Glauber dynamics of the hard-core gas on the martini lattice

Every site of the martini lattice, a honeycomb with every second site replaced by a triangle (each triangle site has 2 triangle bonds and 1 linking bond; each lone site has 3 linking bonds) has a particle (●) or none (○). A configuration's weight has a factor 0 per bond with both ends occupied and 2/3 per particle on lone sites. At rate 1 each site is redrawn given the rest. Bound the generator's least nonzero decay rate Δ, for all large periodic systems whose sides are multiples of 6 cells.

All bounds and ranges are rounded outwards (lower limits down, upper ones up). The percentage width comes from the printed bounds.

Dobrushin's bound. A one-site difference between two coupled copies heals at rate 1. It spreads to a neighbour no faster than its influence, the total variation by which it changes that neighbour's law. So Δ ≥ 1 − Σ influence. Throughout, outside neighbours are treated as independent, even if shared or adjacent, which only adds cases. A site's law, as one neighbour (the partner) changes, with one row for each value of its odds:
other neighbours | odds ●:○ without the partner | P(●) if the partner is ●, ○ | influence
triangle site, triangle bond:
triangle ●, linking ● | 0:1 | 0, 0 | 0
triangle ○, linking ○ | 1:1 | 0, 1/2 | 1/2
triangle site, linking bond:
triangle ●● | 0:1 | 0, 0 | 0
triangle ○○ | 1:1 | 0, 1/2 | 1/2
lone site, linking bond:
linking ●● | 0:1 | 0, 0 | 0
linking ○○ | 2:3 | 0, 2/5 | 2/5
Here weighting triangle and lone sites 6:7 multiplies each term by the neighbour's weight over the site's, and 1 − max(2·1/2 + (7/6)·2/5, (18/7)·1/2) is −7/15, so it fails.

Pairs. Minus the generator is a sum H of projectors hₓ = 1 − (conditional average over site x), which commute unless adjacent, so H² ≥ H + Σ{h,h′} over bonds. Also {h,h′} ≥ −c(th + h′/t) for any t > 0, with c the two sites' maximal correlation given the rest. The largest distinct values:
bond | their odds without each other | joint weights | c²
triangle | 1:1, 1:1 | [[0,1], [1,1]] | 1²/(1·2·1·2) = 1/4
linking | 1:1, 2:3 | [[0,3], [2,3]] | 6²/(3·5·2·6) = 1/5
So c ≤ 1/2 on triangle bonds and 0.4473 on linking bonds. Then 1 − max(2·1/2 + 1·0.4473, 3·0.4473) is about −0.45, so it fails.

Clusters. A semidefinite program shares the products in H² among the bonds and the connected sets of k sites, so that each set's Σb{h,h′} + Σah is ≥ 0 for every boundary. Then Δ ≥ 1 − Σa, summed over the sets that contain a site.
k | shapes | boundary cases | Δ ≥ (each a constant) | Δ ≥ (each a depends on the neighbours) | unknowns in the latter | seconds
2 | 2 | 5 | fails (≈ −0.42) | fails (≈ −0.42) | 3 | 0.02
3 | 3 | 20 | 0.108 | 0.108 | 15 | 0.04
4 | 4 | 39 | 0.236 | 0.236 | 30 | 0.1
5 | 5 | 85 | 0.259 | 0.259 | 58 | 0.4
Without the positive products of non-neighbours, k = 5 gives 0.0357.

Upper bound. Δ ≤ ⟨H²⟩/⟨H⟩ for any test function. Take Σεₓuₓ, with u = 1, 0 on ●, ○ and ε having phases in multiples of π/3 whose differences have mean cosine −1/2 on triangle bonds and −1 on linking bonds (averaging over the pattern's symmetric images gives every such bond that mean). With dₓ = hₓuₓ, the ratio is 1 + 2Σ_bonds Re(ε*ε′)⟨dd′⟩/Σ_sites |ε|²⟨d²⟩. Each average lies between its extremes over all boundary conditions of a surrounding patch:
patch | ⟨d²⟩ triangle | ⟨d²⟩ lone | ⟨dd′⟩ triangle | ⟨dd′⟩ linking | Δ ≤
6 sites (0.03 s) | 0.083 to 0.193 | 0.046 to 0.201 | 0.0281 to 0.0834 | 0.0111 to 0.0751 | 0.807
10 sites (0.04 s) | 0.086 to 0.141 | 0.046 to 0.132 | 0.0281 to 0.0555 | 0.0111 to 0.0349 | 0.729
14 sites (0.09 s) | 0.101 to 0.141 | 0.081 to 0.132 | 0.0327 to 0.0555 | 0.0115 to 0.028 | 0.699
20 sites (2 s) | 0.105 to 0.135 | 0.106 to 0.131 | 0.0399 to 0.0555 | 0.0206 to 0.028 | 0.547
Per cell, the last is 1 + (−3·0.0399 − 6·0.0206)/(3·0.135 + 0.131). So 0.259 ≤ Δ ≤ 0.547, a width of 53% of the upper bound.